Stark shift of selenophene-3-carbaldehyde at 8 kV/cm

Treat selenophene-3-carbaldehyde (SMILES O=Cc1cc[se]c1), with the dihedral C(also bonded to H and Se)–C–C–O near 0°, as a rigid rotor with principal axes a, b and c, ignoring nuclear spin and any torsion or inversion (whose tunnelling can average away a component of a real dipole). Its calculated dipole (B3LYP/def2-SVPD) is 2.82 D along the a axis and 2.01 D along the b axis. With no angular momentum about the field, a state is a function of the field's direction n = (x, y, z) in the frame (a, b, c). In GHz, with its rounded rotational constants, a coupling of 0.5034 per D·kV/cm and L = −i n×∇ on the unit sphere,

H = 5.01 L_x² + 1.09 L_y² + 0.895 L_z² − 11.4x − 8.1y.

Bound its lowest eigenvalue E, and how well 8 kV/cm orients the dipole. All claims are about this model, not about experiment.

Bounds, including derived ones and any figure marked "at least", are rounded outwards (lower ones down, upper ones up), and the field term's minimum is rounded down. Gaps and percentages come from the printed bounds.

The field term alone gives E ≥ −13.9847. To use the kinetic energy, take Barta's bound E ≥ min Hψ/ψ with ψ = exp(k·n). The linear part of this local energy is (1.985k_x − 11.4)x + (5.905k_y − 8.1)y, when k_z = 0, and the rest is −5.01(n×k)_x² − 1.09(n×k)_y² − 0.895(n×k)_z². Cancelling the linear part, with k ≈ (5.74, 1.37, 0), proves E ≥ −45.4, worse than before. The better choice k = (1.7, 0.7, 0) has

Hψ/ψ ≈ −8.0255x − 3.9665y − 0.4386x² + 2.1301xy − 2.5866y² − 5.605z².

Add 5.606(x² + y² + z² − 1), which is zero, and complete the squares:

5.167(x + 0.2061y − 0.7765)² + 2.8(y − 0.4129)² + 0.001z² − 9.1995.

Done in exact fractions, this gives E ≥ −9.200.

From above, k = (2.1, 0.87, 0) has |⟨n⟩| = coth 2|k| − 1/(2|k|) = 0.780259, with |k| = 2.27308, and energy (0.780259/2.27308)(0.9925·2.1² + 2.9525·0.87² − 11.4·2.1 − 8.1·0.87). Hence E ≤ −8.367.

For a convergent ladder, keep the spherical harmonics up to J, and within the rest replace the field term by its minimum, about −13.9847. That lowers H and leaves only shell J + 1 coupled; higher shells lie above 0.895(J + 2)(J + 3) − 13.9847. At J = 0 the coupled levels solve E = −11.4²/[3(−12.00 − E)] − 8.1²/[3(−8.08 − E)], the rest of shell 1 lies at −7.88, and the bound is the least of all these.

J | lower | Ritz (upper) | gap/|E| | time
0 | −16 | 0 | 190% | 8 ms
1 | −12.1 | −6.7 | 64% | 6 ms
2 | −8.84 | −8.17 | 8.0% | 5 ms
3 | −8.415 | −8.385 | 0.36% | 6 ms
4 | −8.40231 | −8.40144 | 0.010% | 9 ms
5 | −8.402036 | −8.402019 | 0.00020% | 9 ms
6 | −8.4020311 | −8.4020308 | 3.6×10⁻⁶% | 10 ms

So the exponentials miss E by 9.5% from below and 0.42% from above, and the ladder passes them at J = 2 and J = 3. Second-order perturbation theory, −(11.4²/1.985 + 8.1²/5.905)/3 = −25.5, is too low by at least 17. Harmonic libration about the field, with quanta 5.003 and 8.202, gives half their sum less 13.9847, or −7.382, too high by at least 1.0. Taken alone, the dipole along a gives [−7.1558, −7.1557] and the dipole along b gives [−2.8580, −2.8579]; their sum is too low by at least 1.6.

E is concave in the field, and its slope against the relative field is −√(11.4² + 8.1²)⟨cos⟩, for the angle between dipole and field. At 7.92 and 8.08 kV/cm it is at least −8.29522 and −8.50901, against at most −8.40203 midway. So (−8.29522 + 8.40203)/0.01 ≤ √(11.4² + 8.1²)⟨cos⟩ ≤ (−8.40203 + 8.50901)/0.01, and for selenophene-3-carbaldehyde ⟨cos⟩ lies in [0.7637, 0.7650]. The last Ritz state has ⟨n⟩ = (0.722, 0.303, 0), uncertified, for a dipole along (0.815, 0.579, 0). The next eigenvalue of this H, 1.985 above E without a field, lies in [−1.964626, −1.964614] by the last row's matrices, which is 6.43740 to 6.43742 above it.

Gaps and ratios use the printed bounds unless stated. Intermediate decimals and uncertified values are each rounded from full precision. The comparisons with E use the table's best bounds, which are tighter than the worked exponentials'.